Certified correlations of the spin-(½, 1, ½, ½) Heisenberg ladder with alternating rungs

Each cell n ∈ ℤ has spins aₙ, bₙ, cₙ and dₙ of lengths ½, 1, ½ and ½ (ħ = 1), and

H = Σₙ [aₙ·cₙ + bₙ·dₙ + cₙ·aₙ₊₁ + dₙ·bₙ₊₁ + 1.5 aₙ·bₙ + 0.75 cₙ·dₙ].

Bound the mean of O = aₙ·cₙ, averaged over n, in every ground state, and then other correlations.

Bounds are rounded outwards (lower ones down, upper ones up). Widths come from the printed bounds.

The spectrum of O runs from −0.75 to 0.25. A matrix-product state of bond dimension χ = 48 has energy at most U = −3.4147 per cell. A ground state of H is a trial state for H + tΣₙO, so if that operator's energy is at least L(t), then t⟨O⟩ ≥ L(t) − U.

For t = 1, that operator is the sum of the translates of

K = 2 a₂·c₂ + b₁·d₁ + c₁·a₂ + d₁·b₂ + 1.5 a₂·b₂ + 0.75 c₁·d₁.

The lowest sectors of K begin at −2.993 for total spin 0, −3.488 for 1 and −3.932 for 2. So ⟨O⟩ ≥ (−3.932 + 3.4147)/1 ≥ −0.518.

For t = −1, take

K = b₁·d₁ + c₁·a₂ + d₁·b₂ + 1.5 a₂·b₂ + 0.75 c₁·d₁.

The cluster also holds c₂, which this operator leaves free but the sectors count. The lowest sectors of K begin at −2.811 for total spin 0, −3.309 for 1 and −3.309 for 2. So ⟨O⟩ ≤ (−3.309 + 3.4147)/(−1) ≤ −0.105.

Averaged over translations, any state's density matrix on the consecutive sites c₁, d₁, a₂, b₂, c₂, d₂, a₃, b₃, c₃, d₃ (written c₁…d₃) has equal marginals on its first and last six spins. Minimizing the energy over all such matrices, at round values of t picked with hindsight from the optimization below, gives:

t | L(t) | ⟨O⟩
−1 | −3.216 | ≤ −0.198
−0.5 | −3.312 | ≤ −0.205
−0.2 | −3.3885 | ≤ −0.131
0.2 | −3.5143 | ≥ −0.498
0.5 | −3.626 | ≥ −0.423
1 | −3.840 | ≥ −0.426

With t optimized for each side, and shown rounded, the interval closes as follows. Each row rests on separate certificates, which are not printed. Widths are fractions of the operator's spectral range.

best cluster tried of each length, by L(0) | L(0) | best t (lower, upper) | ⟨O⟩ | width | time
b₁…c₂ | −3.524 | 1.32, −1.15 | −0.509 to −0.139 | 37% | 0.1 s
b₁…d₂ | −3.513 | 1.26, −1.07 | −0.506 to −0.148 | 36% | 0.2 s
b₁…a₃ | −3.497 | 1.143, −0.946 | −0.486 to −0.173 | 31% | 0.3 s
b₁…b₃ | −3.457 | 0.79, −0.68 | −0.435 to −0.212 | 22% | 0.9 s
c₁…d₃ | −3.449 | 0.66, −0.63 | −0.418 to −0.209 | 21% | 2 s

Without any U, c₁…d₃ allows −0.75 to 0.25; with U = −2.437 (χ = 1), −0.745 to 0.236; with U = −3.162 (χ = 2), −0.597 to −0.011; with U = −3.395 (χ = 4), −0.444 to −0.182. Taking the best of all these bounds on each side gives −0.418 ≤ ⟨O⟩ ≤ −0.212.

The same method bounds other means. The last two columns, from the density matrix that gives L(0) and from the trial state, are uncertified.

operator | spectral range | proved on c₁…d₃ | width | at L(0) | trial state
aₙ·cₙ | 1 | −0.418 to −0.209 | 21% | −0.315 | −0.309
bₙ·dₙ | 1.5 | −0.795 to −0.524 | 18% | −0.671 | −0.652
aₙ·bₙ | 1.5 | −0.902 to −0.710 | 13% | −0.817 | −0.824
cₙ·dₙ | 1 | −0.433 to −0.233 | 20% | −0.335 | −0.343
bₙ·cₙ | 1.5 | 0.381 to 0.493 | 7.5% | 0.457 | 0.452
dₙ·aₙ₊₁ | 1 | 0.180 to 0.244 | 6.4% | 0.222 | 0.214
bₙ·aₙ₊₁ | 1.5 | −0.507 to −0.209 | 20% | −0.363 | −0.308
dₙ·cₙ₊₁ | 1 | −0.299 to −0.112 | 19% | −0.207 | −0.186
aₙ·aₙ₊₁ | 1 | 0.086 to 0.217 | 13% | 0.162 | 0.138

These averages over n have consequences. The spins bₙ and dₙ are entangled for at least some n, as −0.524 < −0.5, the limit for separable states. The spins aₙ and bₙ are entangled for at least some n, as −0.71 < −0.5.